Freezing one spin at a time: a lower bound for an acyclic C₁₃H₁₅ anion in the Hubbard model

The neutral parent is C₁₃H₁₅, with the SMILES [CH2]C(=C)C(=C)C=CC=CC(=C)C=C. Its 13 carbons, numbered in that order, have one π orbital each, and the 12 bonds are 1–2–3, 4–5, 6–7–8–9–10–11, 12–13, 2–4, 4–6 and 10–12. The Hamiltonian is H = −t Σ hᵢⱼ + U Σ nᵢ↑nᵢ↓, where hᵢⱼ = Σσ (c†ᵢσ cⱼσ + h.c.) hops along a bond. Here t = 1 and U = 3, so energies are in units of t.

We bound E₀, the lowest energy of this finite lattice model with 14 π electrons, from below using only 13×13 matrices.

Bounds are rounded outwards (lower ones down, upper ones up), unless marked “about”. Gaps and percentages come from the printed numbers.

The Hückel levels are ±2.103, ±1.952, ±1.470, ±1, ±0.704, ±0.333 and 0, so 14 free electrons close a shell below a gap of 0.333. Minimizing the one-body part and the interaction separately gives about −12.12. From above, the best determinant found, which breaks spin symmetry with |n↑ − n↓| up to 0.81, gives −4.799 and a matrix-product state of bond dimension 200 gives E₀ ≤ −6.077, a correlation energy of 1.278.

Every multiplet has a state with seven electrons of each spin. Write H = H↑ + H↓, where H↑ has the up spins' one-body terms and half of the interaction. The down electrons don't move in H↑ (a Falicov–Kimball model), so its minimum is found by freezing them on seven atoms, raising those by 1.5, and filling the lowest seven levels. H↓ has the same minimum. There are 1,716 patterns, in 1,254 symmetry classes, and all were bounded in interval arithmetic in 0.1 s. These are the lowest eight and the highest two. A bond is cut if just one of its ends holds a frozen electron.

frozen on | equivalent patterns | bonds cut | moving electrons there | energy ≥
{2, 4, 5, 6, 8, 10, 13} | 1 | 9 | 2.03 | −3.6221
{2, 5, 6, 8, 10, 12, 13} | 1 | 10 | 2.07 | −3.5929
{2, 5, 6, 7, 8, 10, 13} | 1 | 10 | 2.07 | −3.5772
{2, 4, 7, 9, 10, 11, 12} | 1 | 8 | 2.08 | −3.5601
{2, 5, 6, 8, 9, 10, 13} | 1 | 10 | 2.09 | −3.5434
{2, 4, 5, 6, 8, 10, 12} | 1 | 8 | 2.10 | −3.5233
{2, 5, 6, 8, 10, 11, 12} | 1 | 10 | 2.09 | −3.5212
{2, 4, 7, 8, 9, 11, 12} | 1 | 9 | 2.12 | −3.5137
{1, 2, 3, 4, 5, 10, 11} | 1 | 3 | 2.57 | −2.6049
{1, 2, 3, 4, 5, 6, 11} | 1 | 2 | 2.41 | −2.5954

With {2, 4, 5, 6, 8, 10, 13} frozen, the filled levels are −1.383, −1.081, −0.897, −0.386, −0.135, 0 and 0.259, and the next is 1.573. Before rounding, the filled levels add up to the table's first energy, so E₀ ≥ 2×(−3.6221) = −7.2442. That closes 81% of the distance from −12.12 to the upper bound and leaves 91% of the correlation energy.

Nothing yet makes the frozen and the moving electrons share one density, as the two spins do at Sᶻ = 0 in any multiplet. Adding Σ wᵢ(nᵢ↑ − nᵢ↓) to H↑ and subtracting it from H↓ leaves H unchanged, and keeps the halves mirror images. A moving electron now pays wᵢ and a frozen one −wᵢ. The table gives mean densities per spin and atom for the pattern above, each rounded on its own, and tuned values of w, with w₁ = 0.

equivalent atoms | frozen | moving | trial state | w
1, 3 | 0 | 0.88 | 0.51 | 0
2 | 1 | 0.30 | 0.51 | −0.17
4 | 1 | 0.52 | 0.54 | −0.14
5 | 1 | 0.27 | 0.54 | −0.03
6 | 1 | 0.26 | 0.57 | −0.09
7 | 0 | 0.77 | 0.57 | −0.11
8 | 1 | 0.23 | 0.57 | −0.11
9 | 0 | 0.80 | 0.57 | −0.08
10 | 1 | 0.28 | 0.55 | −0.15
11 | 0 | 0.87 | 0.55 | −0.02
12 | 0 | 0.77 | 0.51 | −0.14
13 | 1 | 0.17 | 0.52 | −0.08

lowest patterns now | bonds cut | filled levels' sum ≥ | Σw over the pattern | energy ≥
{2, 5, 6, 8, 9, 11, 12} | 11 | −4.0134 | −0.64 | −3.3734
{2, 5, 6, 7, 9, 11, 12} | 11 | −4.0124 | −0.64 | −3.3724
{1, 3, 4, 8, 10, 11, 13} | 10 | −3.8715 | −0.5 | −3.3715
{2, 4, 5, 7, 9, 11, 12} | 10 | −4.0614 | −0.69 | −3.3714
{1, 2, 3, 4, 8, 10, 13} | 8 | −4.0212 | −0.65 | −3.3712
{1, 3, 4, 5, 7, 9, 12} | 10 | −3.8709 | −0.5 | −3.3709

So E₀ ≥ 2×(−3.3734) = −6.7468, and the gap shrinks by 43%, to 52% of the correlation energy. For other U and electron numbers N the same steps give:

U | N | a lowest pattern at w = 0 | bonds cut | E₀ ≥ | with tuned w | E₀ ≤ (determinant)
−4 | 14 | {1, 3, 4, 7, 9, 11, 12} | 12 | −35.982 | −35.763 | −33.567
0.5 | 14 | {2, 4, 5, 6, 8, 10, 13} | 9 | −13.469 | −13.301 | −13.189
2 | 14 | {2, 4, 5, 6, 8, 10, 13} | 9 | −9.426 | −9.020 | −7.760
4 | 14 | {2, 4, 5, 6, 8, 10, 13} | 9 | −5.328 | −4.771 | −2.398
8 | 14 | {2, 4, 5, 6, 8, 10, 13} | 9 | 0.851 | 1.417 | 4.016
16 | 14 | {2, 4, 5, 6, 8, 10, 13} | 9 | 10.505 | 10.893 | 13.128
3 | 12 | {1, 3, 7, 9, 11, 12} | 9 | −10.245 | −9.747 | −7.799
3 | 16 | {2, 4, 6, 7, 8, 10, 12, 13} | 6 | −2.645 | −1.715 | 0.050